10 bosons with Coulomb and linear forces in 2D

In the 2D continuum (ħ = 1), 10 bosons have H = Σ pᵢ²/2 + Σ (−1/rᵢⱼ + 2rᵢⱼ), with 45 pairs. Bound the lowest energy E at zero total momentum.

Final and intermediate bounds are rounded outwards (lower ones down, upper ones up), with their coefficients rounded in the safe direction. Gaps come from the printed numbers.

1. Hall and Post's identity. At zero total momentum Σ pᵢ² = Σ (pᵢ − pⱼ)²/10, so H is 1/5 of a sum over pairs of h = −∇² − 5/r + 10r.

2. A Coulomb envelope. Positive powers of r are convex in 1/r, so they lie above their tangents, and −∇² − g/r ≥ −g²/(2ℓ + 1)² at angular momentum ℓ.
Touching at r = 0.1, h ≥ −∇² + 2 − 5.1/r ≥ 2 − 5.1²/1 = −24.01.
So E ≥ 9(−24.01) ≥ −216.1.

3. Local energies. If φu > 0 and Q = r(h − ε)(φu)/φ ≥ 0, then h ≥ ε at that angular momentum, by Barta's inequality. The polynomial u is the series solution of Q = 0, cut off and rounded down.
ε = −23.24, φ = exp(−6r): Q = −ru″ − (1 − 12r)u′ + (1 − 12.76r + 10r²)u.
Then u = 1 + r gives Q ≥ 0.24r − 2.76r² + 10r³ ≥ 0, as 2.76² ≤ 4·0.24·10.
Hence E ≥ 9(−23.24) ≥ −209.2.

4. A trial state. With all 10 in exp(−r²/2), the relative motion has the oscillator energy 9, half of it kinetic, and Σ⟨1/rᵢⱼ⟩ = 45·√(π/2) ≥ 56.399 and Σ⟨rᵢⱼ⟩ = 45·√(π/2) ≤ 56.400.

5. The upper bound. Stretching that state by t gives ⟨H⟩ ≤ 9/(2t²) − 56.399/t + 112.8t. At t = 0.15, E ≤ −159.0.

Result: −209.2 ≤ E ≤ −159.0. Relative to the trial state's kinetic energy, (9/2)/0.15² = 200, the gaps are 28.55% (Coulomb envelope) and 25.1% (last polynomial). The pair's numerical solution, which guided each ε, would give −207.5 (uncertified).

Second case. 10 bosons have H = Σ pᵢ²/2 + Σ (−1/rᵢⱼ + 5rᵢⱼ), with 45 pairs.

1. Hall and Post's identity. At zero total momentum Σ pᵢ² = Σ (pᵢ − pⱼ)²/10, so H is 1/5 of a sum over pairs of h = −∇² − 5/r + 25r.

2. A Coulomb envelope.
Touching at r = 0.1, h ≥ −∇² + 5 − 5.25/r ≥ 5 − 5.25²/1 ≥ −22.57.
So E ≥ 9(−22.57) ≥ −203.2.

3. Local energies.
ε = −20.9, φ = exp(−6.5r): Q = −ru″ − (1 − 13r)u′ + (1.5 − 21.35r + 25r²)u.
Then u = 1 + 1.5r gives Q ≥ 0.4r − 7.03r² + 37.5r³ ≥ 0, as 7.03² ≤ 4·0.4·37.5.
ε = −20.42, φ = exp(−7.7r): Q = −ru″ − (1 − 15.4r)u′ + (2.7 − 38.87r + 25r²)u.
Then u = 1 + 2.7r + 2.5r² gives Q ≥ 3.80r² − 29.7r³ + 62.5r⁴ ≥ 0, as 29.7² ≤ 4·3.80·62.5.
The first polynomial gives E ≥ 9(−20.9) = −188.1, and the last E ≥ 9(−20.42) ≥ −183.8.

4. A trial state. As in the last case.

5. The upper bound. Stretching that state by t gives ⟨H⟩ ≤ 9/(2t²) − 56.399/t + 282t. At t = 0.144, E ≤ −134.0.

Result: −183.8 ≤ E ≤ −134.0. Relative to the trial state's kinetic energy, (9/2)/0.144² ≈ 217, the gaps are 31.9% (Coulomb envelope), 24.9% (first polynomial) and 22.9% (last polynomial). The pair's numerical solution would give −182.6 (uncertified).

Third case. 10 bosons have H = Σ pᵢ²/2 + Σ (−1/rᵢⱼ + 12rᵢⱼ), with 45 pairs.

1. Hall and Post's identity. At zero total momentum Σ pᵢ² = Σ (pᵢ − pⱼ)²/10, so H is 1/5 of a sum over pairs of h = −∇² − 5/r + 60r.

2. A Coulomb envelope.
Touching at r = 0.09, h ≥ −∇² + 10.8 − 5.486/r ≥ 10.8 − 5.486²/1 ≥ −19.30.
So E ≥ 9(−19.30) = −173.7.

3. Local energies.
ε = −15.6, φ = exp(−7.4r): Q = −ru″ − (1 − 14.8r)u′ + (2.4 − 39.16r + 60r²)u.
Then u = 1 + 2.4r gives Q ≥ 2.12r − 34.0r² + 144r³ ≥ 0, as 34.0² ≤ 4·2.12·144.
ε = −14.7, φ = exp(−8.9r): Q = −ru″ − (1 − 17.8r)u′ + (3.9 − 64.51r + 60r²)u.
Then u = 1 + 3.9r + 5.03r² gives Q ≥ 7.096r² − 90.49r³ + 301.8r⁴ ≥ 0, as 90.49² ≤ 4·7.096·301.8.
ε = −14.54, φ = exp(−10r): Q = −ru″ − (1 − 20r)u′ + (5 − 85.46r + 60r²)u.
Then u = 1 + 5r + 9.88r² + 8.58r³ gives Q ≥ 0.02r + 0.08r² + 13.35r³ − 140.5r⁴ + 514.8r⁵ ≥ 0, as 140.5² ≤ 4·13.35·514.8.
The first polynomial gives E ≥ 9(−15.6) = −140.4, and the last E ≥ 9(−14.54) ≥ −130.9.

4. A trial state. As in the last case.

5. The upper bound. Stretching that state by t gives ⟨H⟩ ≤ 9/(2t²) − 56.399/t + 676.8t. At t = 0.13, E ≤ −79.5.

Result: −130.9 ≤ E ≤ −79.5. Relative to the trial state's kinetic energy, (9/2)/0.13² ≈ 266, the gaps are 35.4% (Coulomb envelope), 22.9% (first polynomial) and 19.3% (last polynomial). The pair's numerical solution would give −128.9 (uncertified).